Weighted clusters for the spin-1 XXZ model with single-ion anisotropy on the Kekulé honeycomb lattice, J = (0.6, 1), Δ = 2, D = 4

Spins 1 sit on the infinite Kekulé honeycomb lattice. Its 2D cell has six sites (A1 to A6), and A6(0,−1) is A6 shifted by (0,−1) cells. Each cell's nine bonds form two symmetry classes:
class 1, J₁ = 0.6: A1–A2, A1–A4, A2–A3, A3–A6, A4–A5, A5–A6 (making hexagons)
class 2, J₂ = 1: A1–A6(0,−1), A2–A5(1,−1), A3–A4(1,0) (making dimers)
H = Σ J (SˣᵢSˣⱼ + SʸᵢSʸⱼ + Δ SᶻᵢSᶻⱼ) + D Σ (Sᶻᵢ)² counts each bond once, with Δ = 2, D = 4 and ħ = 1. Bound the ground-state energy per site, e.

Bounds are rounded outwards (lower ones down, upper ones up), and the levels in the term-by-term sum down. Unless stated otherwise, gaps and percentages come from the printed numbers.

Let t₁, t₂ be the means of ⟨SˣSˣ + SʸSʸ⟩ over each class, z₁, z₂ those of ⟨SᶻSᶻ⟩ over each class and q that of ⟨(Sᶻ)²⟩ over the sites. Then e = 0.6 t₁ + 0.5 t₂ + 1.2 z₁ + z₂ + 4q. One bond splits by its total Sᶻ, with levels −0.6 ± √1.08, −1.2, −0.6, 0.6, 1.2 in class 1; −1 ± √3, −2, −1, 1, 2 in class 2. (Sᶻ)² is 0 or 1. Term by term, e ≥ −1.6393 − (1/2) × 2.7321 > −3.0054.

Any state bounds e from above. These repeat a unit along the given cell vectors, perhaps with commuting or disjoint gates on top, so that interval arithmetic can evaluate them on the infinite lattice.
optimized unit | repeated by | e ≤
six unentangled spins | (1,0) (0,1) | −0.0090
one 10-site and one 8-site cluster | (1,0) (1,−3) | −0.2151
one 10-site and one 8-site cluster joined by four 3-site and three 2-site gates | (1,0) (1,−3) | −0.2526

For Anderson's cluster bound, spread one cell's total couplings, 3.6 for t₁, 3 for t₂, 7.2 for z₁, 6 for z₂ and 24 for q, over the matching terms in a cluster, to make an operator W. Averaged over its symmetry copies, ⟨W⟩ = 6e in the ground state, so e ≥ λ/6 for its lowest eigenvalue λ. The weights can be tuned, and other terms added with weights that cancel over equivalent places, since neither changes that average. These are five of 20 clusters tried with tuned weights, each the best trade-off of bound and simplicity in its size range, except III, picked as a weaker contrast:
I, A1 with its three neighbours: A1, A6(0,−1), A2, A4
II, a class-2 bond with three of its four neighbours: A1, A6(0,−1), A4, A2, A5(0,−1)
III, a hexagon: A1, A4, A3(−1,0), A2(−1,0), A5(0,−1), A6(0,−1)
IV, a class-2 bond with its four neighbours and one further site: A1, A6(0,−1), A4, A2, A5(0,−1), A3(0,−1), A2(−1,0)
V, a class-2 bond with its four neighbours and three further sites: A1, A6(0,−1), A4, A2, A5(0,−1), A3(0,−1), A2(−1,0), A3(−1,0), A5(1,−1)

The table has certified lower bounds on e, with the number of free weights in brackets. The gap is from a row's best bound to the best trial state's energy, relative to 2.9193, that state's depth below the infinite-temperature energy 8/3.
cluster | sites | bonds by class | equal weights | tuned weights | added pair terms | added three-site terms | gap | seconds
I | 4 | 2+1 | −0.5655 | −0.3572 (2) | none free | none free | 3.6% | 0.3
II | 5 | 3+1 | −0.6169 | −0.3335 (8) | −0.3188 (16) | −0.3181 (48) | 2.2% | 0.9
III | 6 | 3+3 | −0.3914 | none free | none free | none free | 4.8% | 0.1
IV | 7 | 4+2 | −0.4915 | −0.3014 (14) | −0.2906 (45) | −0.2897 (179)* | 1.3% | 45
V | 9 | 5+4 | −0.3837 | −0.2906 (22) | −0.2844 (86)* | not run | 1.1% | 68
A * marks a search that stopped early. On V, tuned weights close 71% of the gap from −0.3837 and added pair terms 4.7%. The 5 sites of II beat the 6 of III by 0.0733.

Number the sites of II from 1 to 5. Each row's terms share its weight evenly.
for | terms | equal weight | mean in a ground state of that W | tuned weight
t₁ | 1–3 | 1.2 | −0.481 | 1.17
t₁ | 1–4 | 1.2 | −0.481 | 1.17
t₁ | 2–5 | 1.2 | −0.494 | 1.26
t₂ | 1–2 | 3 | −1.234 | 3
z₁ | 1–3 | 2.4 | −0.027 | 5.44
z₁ | 1–4 | 2.4 | −0.027 | 5.45
z₁ | 2–5 | 2.4 | −0.029 | −3.69
z₂ | 1–2 | 6 | −0.260 | 6
q | 1 | 4.8 | 0.318 | 16.18
q | 2 | 4.8 | 0.301 | 5.95
q | 3 | 4.8 | 0.036 | 0.82
q | 4 | 4.8 | 0.036 | 0.82
q | 5 | 4.8 | 0.038 | 0.23
Equal weights let q be 0.036 on site 3 but 0.318 on the equivalent site 1. Tuning gives these two terms the weights 0.82 and 16, and both means become 0.113 in a mixture of the tuned W's lowest states. For total Sᶻ = 0, 1, 2, 3, 4, W's lowest levels are −2.0007, −1.8296, −1.4581, −1.1671, 3.6728, and no other sector goes below the least of them. With these rounded weights, interval Cholesky factorization proves W ≥ −2.0008, so e ≥ −0.3335.

That optimum still tells apart operators that the lattice makes equivalent. Added terms equalize the sets (a), (b) and (c) in turn, each the best of up to four tried, using six of the eight further free weights.
set | added terms | mean just before its turn | weight
(a) | SˣSˣ + SʸSʸ on 1–5 | 0.373 | −0.904
(a) | SˣSˣ + SʸSʸ on 2–3 | 0.495 | 0.452
(a) | SˣSˣ + SʸSʸ on 2–4 | 0.495 | 0.452
(b) | (Sᶻ₁)²(Sᶻ₃)² | 0.029 | −0.77
(b) | (Sᶻ₁)²(Sᶻ₄)² | 0.029 | −0.769
(b) | (Sᶻ₂)²(Sᶻ₅)² | 0.034 | 1.539
(c) | Sᶻ₁Sᶻ₅ | −0.006 | 1.137
(c) | Sᶻ₂Sᶻ₃ | −0.008 | −0.568
(c) | Sᶻ₂Sᶻ₄ | −0.008 | −0.569
The 13 earlier weights are now 1.695, 1.696, 0.209, 3, 4.448, 4.448, −1.696, 6, 22.126, −0.058, 0.804, 0.804, 0.324. With this rounding, W ≥ −1.9133, so e ≥ −0.3189, a gain of 0.0146. With unrounded weights, the three steps bring 93.3%, 5.4% and 1.3% of the gain. The table's −0.3188 comes from a separate certificate, with all 16 free weights tuned to seven decimals.

The best lower bound is the table's entry for V with added pair terms, whose certificate isn't printed. So −0.2844 ≤ e ≤ −0.2526, which is 0.2436 to 0.2754 below the unentangled state's −0.0090.
uncertified mean | optimum of cluster V | best trial state | difference × coefficient in e
t₁ | −0.4482 | −0.3060 | 0.0853
t₂ | −0.6222 | −0.5775 | 0.0224
z₁ | −0.0204 | −0.0122 | 0.0098
z₂ | −0.0472 | −0.0435 | 0.0037
q | 0.0919 | 0.0695 | −0.0896
The last column adds up to 0.0316, which differs from cluster V's gap of 0.0318 as its optimum's means are only approximate.

Retuning cluster IV, without added terms, at other values of D gives these bounds, beside some of its uncertified means:
D | e ≥ | q
1 | −1.4007 | 0.88
2 | −0.7276 | 0.40
3 | −0.4449 | 0.20
5 | −0.2243 | 0.06
6 | −0.1781 | 0.04
8 | −0.1261 | 0.02
Used as a trial state at another D, the original ground state has energy e + (q)(D − 4), which can't be below that row's bound. Since e ≤ −0.2526, D = 6 gives q ≥ (−0.1781 + 0.2526)/2 ≥ 0.037 and D = 3 gives q ≤ (−0.4449 + 0.2526)/(−1) ≤ 0.193.